The head of the 1 ← 0 band of ¹¹B²⁹Si⁺

For the ³Σ⁻ state of ¹¹B²⁹Si⁺, with electron spin ignored, let ρ = r/(1.931 Å) > 0 be the scaled bond length and z = 1 − 1/ρ. At rotational quantum number J, in cm⁻¹,

H_J = 0.5667(−d²/dρ² + J(J + 1)/ρ²) + V, V = 217700z² − 269000z³ − 466000z⁴ − 280000z⁵ + 5600000z⁶.

The constant B = 0.5667 belongs to the reduced mass 7.9781 u. V was fitted to CCSD(T)/def2-TZVPP energies from 1.66 to 2.41 Å (rms error 5 cm⁻¹ about its unrounded minimum) and made to keep a single well outside that range; the rounded numbers define H_J.

Its eigenvalues are E(v, J), v = 0, 1, …. The R branch has lines R(J) = E(1, J + 1) − E(0, J). Find a J at which they stop rising and turn back, and prove it. All claims are about this model, not about experiment.

Bounds, including derived ones, are rounded outwards (lower ones down, upper ones up). Widths come from the rounded bounds, not all of which are printed.

An uncertified grid solution has rotational constants B₀ = 0.563599 and B₁ = 0.557273. With m = J + 1 the lines are then near 688.00 + 1.120872m − 0.006326m², highest at J ≈ 87.6. The centrifugal term −4Dm³, with D = 0.5667²/217700 = 1.48×10⁻⁶, moves this to 78.7, and the grid's own lines peak at J = 74. A proof needs opposite signs for

R(74) − R(73) = E(1, 75) − E(1, 74) − E(0, 74) + E(0, 73),
R(75) − R(74) = E(1, 76) − E(1, 75) − E(0, 75) + E(0, 74).

Upper bounds alone decide neither. Sharp lower bounds up to v = 1 need a rough one on v = 2. Sturm's theorem gives V ≥ 127000(z + 0.007)² − 16 on z < 1. This Kratzer potential has the exact levels 127000·1.007²·(1 − g/n²) − 16, with g = 127000/0.5667 = 224104.464 and n = v + ½ + √(g + (J + ½)²). Hence E(2, 73) ≥ 4317.6 (n = 481.568591), E(2, 74) ≥ 4397.4 (n = 481.723032), E(2, 75) ≥ 4478.2 (n = 481.879510) and E(2, 76) ≥ 4559.9 (n = 482.038022).

At J = 75, the 2 functions ρ^(596 + k) exp(−583ρ), k = 0, 1, have Ritz values θ = 3513.12, 4164.37, rounded up. The residuals (H − θᵢ)φᵢ of the Ritz vectors have the Gram matrix

G ≈ [296.7, −103.9; −103.9, 1120].

The distances to 4478.2 are d = 965.1, 313.8. Lehmann's lower bounds are the eigenvalues of the matrix form of Temple's formula,

θᵢδᵢⱼ − Gᵢⱼ/√(dᵢdⱼ) ≈ [3512.81, 0.19; 0.19, 4160.79],

namely E(0, 75) ≥ 3512.81 and E(1, 75) ≥ 4160.79.

The table's first two rows take their upper bounds from ρ^596 to ρ^597, times exp(−583ρ), and each later row adds one power at either end. Widths of enclosures are relative to 2B = 1.1334, the spacing of lines near the band's origin. Bounds that are not printed are kept to 7 decimals. Lehmann's times leave out optimizing the Kratzer potential and the exponents.

lower bounds | width of E(0, 75) | width of E(1, 75) | R(74) − R(73) | R(75) − R(74) | time
Kratzer | 6450% | 18000% | [−277, 277] | [−277, 277] | 200 ms
Lehmann, 2 functions | 27% | 316% | [−4.0, 4.0] | [−4.0, 4.0] | 20 ms
Lehmann, 4 functions | 0.13% | 303% | [−3.5, 3.5] | [−3.5, 3.5] | 30 ms
Lehmann, 6 functions | 0.029% | 0.62% | [0.009, 0.025] | [−0.009, 0.007] | 30 ms
Lehmann, 8 functions | 7.1×10⁻⁵% | 0.078% | [0.0161, 0.0178] | [−0.0021, −0.0001] | 40 ms
Lehmann, 10 functions | 1.8×10⁻⁵% | 0.0010% | [0.016988, 0.017012] | [−0.001060, −0.001034] | 40 ms
Lehmann, 12 functions | 8.8×10⁻⁶% | 2.6×10⁻⁵% | [0.0170002, 0.0170010] | [−0.0010468, −0.0010458] | 50 ms

Both signs are first decided with 8 functions. The last row gives

J | E(0, J) | E(1, J + 1) | R(J)
73 | [3349.9874477, 3349.9874478] | [4082.7842952, 4082.7842955] | [732.7968474, 732.7968478]
74 | [3430.9654917, 3430.9654918] | [4163.7793398, 4163.7793401] | [732.8138480, 732.8138484]
75 | [3512.9700805, 3512.9700806] | [4245.7828822, 4245.7828827] | [732.8128016, 732.8128022]

So the R branch of ¹¹B²⁹Si⁺ turns back at J = 74, about 44.8 cm⁻¹ above the band's origin. The rigid estimate 87.6 is 14 lines too late, and the corrected one, 78.7, is 5 lines too late.

Gaps and ratios use the printed bounds unless stated. Intermediate decimals and uncertified values are each rounded from full precision.